Stability against breakup of charges (+3, −2, −2, −2, +3) of masses (3, 2, 2, 1.5, 1)

Five point charges move in continuous three-dimensional space, with H = Σ pᵢ²/2mᵢ + Σᵢ<ⱼ qᵢqⱼ/rᵢⱼ and ħ = 1. Particles 1 to 5 have charges +3, −2, −2, −2, +3 and masses 3, 2, 2, 1.5, 1. E is the bottom of the spectrum, at zero total momentum, with identical particles symmetric in space. Labels such as 12 name groups of particles. Is there a bound state, and by how much?

All bounds are rounded outwards (lower ones down, upper ones up). Percentages come from the printed numbers and, except the first trial function's, are rounded down.

By the HVZ theorem the continuum starts at the lowest breakup into two fragments. A trial energy proves binding only against lower bounds on those. A fragment with no attraction counts as 0, and a pair with attraction −g/r and ν = 1/mᵢ + 1/mⱼ has −g²/(2ν). Triples are bounded below by a verified local energy (Barta) or by their pairs, and quadruples by a splitting into triples. Upper bounds come from Gaussians or from their own breakups. Rounded outwards:
12, 13: g = 6, ν = 5/6, energy −21.6
14: g = 6, ν = 1, energy −18
25, 35: g = 6, ν = 1.5, energy −12
45: g = 6, ν = 5/3, energy −10.8
123: [−28.102, −28.032], at least 29% below its pair 12
124, 134: [−25.963, −25.904], at least 19% below its pair 12
125, 135: [−21.630, −21.600], not shown to be below its pair 12
145: [−18.025, −18.000], not shown to be below its pair 14
235: [−16.034, −15.996], at least 33% below its pair 25
245, 345: [−15.200, −15.162], at least 26% below its pair 25
1234: [−30.667, −28.032]
1235: [−37.877, −33.600]
1245, 1345: [−35.151, −32.400]
2345: [−17.648, −15.996]

The breakups, up to symmetry, are:
fragments | their charges | energy
123 + 45 | −1, +1 | [−38.902, −38.832]
124 + 35 | −1, +1 | [−37.963, −37.904]
245 + 13 | −1, +1 | [−36.800, −36.762]
235 + 14 | −1, +1 | [−34.034, −33.996]
1235 + 4 | +2, −2 | [−37.877, −33.600]
1245 + 3 | +2, −2 | [−35.151, −32.400]
1234 + 5 | −3, +3 | [−30.667, −28.032]
125 + 34 | +4, −4 | [−21.630, −21.600]
145 + 23 | +4, −4 | [−18.025, −18.000]
2345 + 1 | −3, +3 | [−17.648, −15.996]
234 + 15 | −6, +6 | 0
The lowest is 123 + 45. If the lowest breakup has oppositely charged fragments, their 1/r tail binds them. Here every breakup is of that type. So the system is bound whatever a trial function gives.

A first trial function is exp(−Σ aᵢⱼrᵢⱼ²), with a₁₂ = a₁₃ = 8.5, a₁₄ = 0.26, a₂₅ = a₃₅ = 0.18, a₄₅ = 3.5 and the rest zero. Its kinetic energy is (3/2)Σaν ≈ (3/2)(2 × 8.5 × 5/6 + 0.26 × 1 + 2 × 0.18 × 1.5 + 3.5 × 5/3) ≈ 31.2. Each ⟨1/r⟩ is √(8/(πΩ)), where Ω is the pair's resistance in a network of conductances aᵢⱼ: Ω₁₂ = Ω₁₃ = 0.1159, Ω₁₄ = 1.723, Ω₁₅ = 1.682, Ω₂₃ = 0.2304, Ω₂₄ = Ω₃₄ = 1.774, Ω₂₅ = Ω₃₅ = 1.728, Ω₄₅ = 0.2740. The potential energy is −12 × 4.687 − 6 × 1.216 + 9 × 1.230 + 4 × 3.325 + 8 × 1.198 − 12 × 1.214 − 6 × 3.049 ≈ −62.4. The total, about −31.2, is 20% short of −38.902.

Sums of such Gaussians, symmetrized and with every aᵢⱼ locally optimized as a random search adds terms, under a growing cap on their widths, give in ball arithmetic the upper bounds U. Margins are relative, and rounded down.
Gaussians | U | margin below −38.902 | below −38.832 (no proof) | seconds
1 | −34.2 | −12.1% | −12.0% | 0.02
4 | −38.6 | −0.777% | −0.598% | 0.08
12 | −41.0 | 5.39% | 5.58% | 0.5
35 | −42.020 | 8.01% | 8.20% | 1.7
100 | −42.284 | 8.69% | 8.88% | 5.6
300 | −42.337 | 8.82% | 9.02% | 30

U first passes −38.902 with 12 Gaussians. The system is bound, by at least 3.43. A separate splitting of H into triples gives E ≥ −55.59, so the binding energy is at most 16.8.

In the last trial state (⟨1/r⟩ is rounded so as to raise the energy, and ⟨r⟩ is uncertified):
pairs | qᵢqⱼ | ⟨1/r⟩ | ⟨r⟩ | ⟨r⟩ of the pair alone
12, 13 | −6 | 5.1014 | 0.324 | 0.208
14 | −6 | 3.5897 | 0.442 | 0.250
15 | +9 | 2.4220 | 0.522 | –
23 | +4 | 2.9175 | 0.452 | –
24, 34 | +4 | 2.4978 | 0.526 | –
25, 35 | −6 | 3.0668 | 0.478 | 0.375
45 | −6 | 3.0942 | 0.474 | 0.417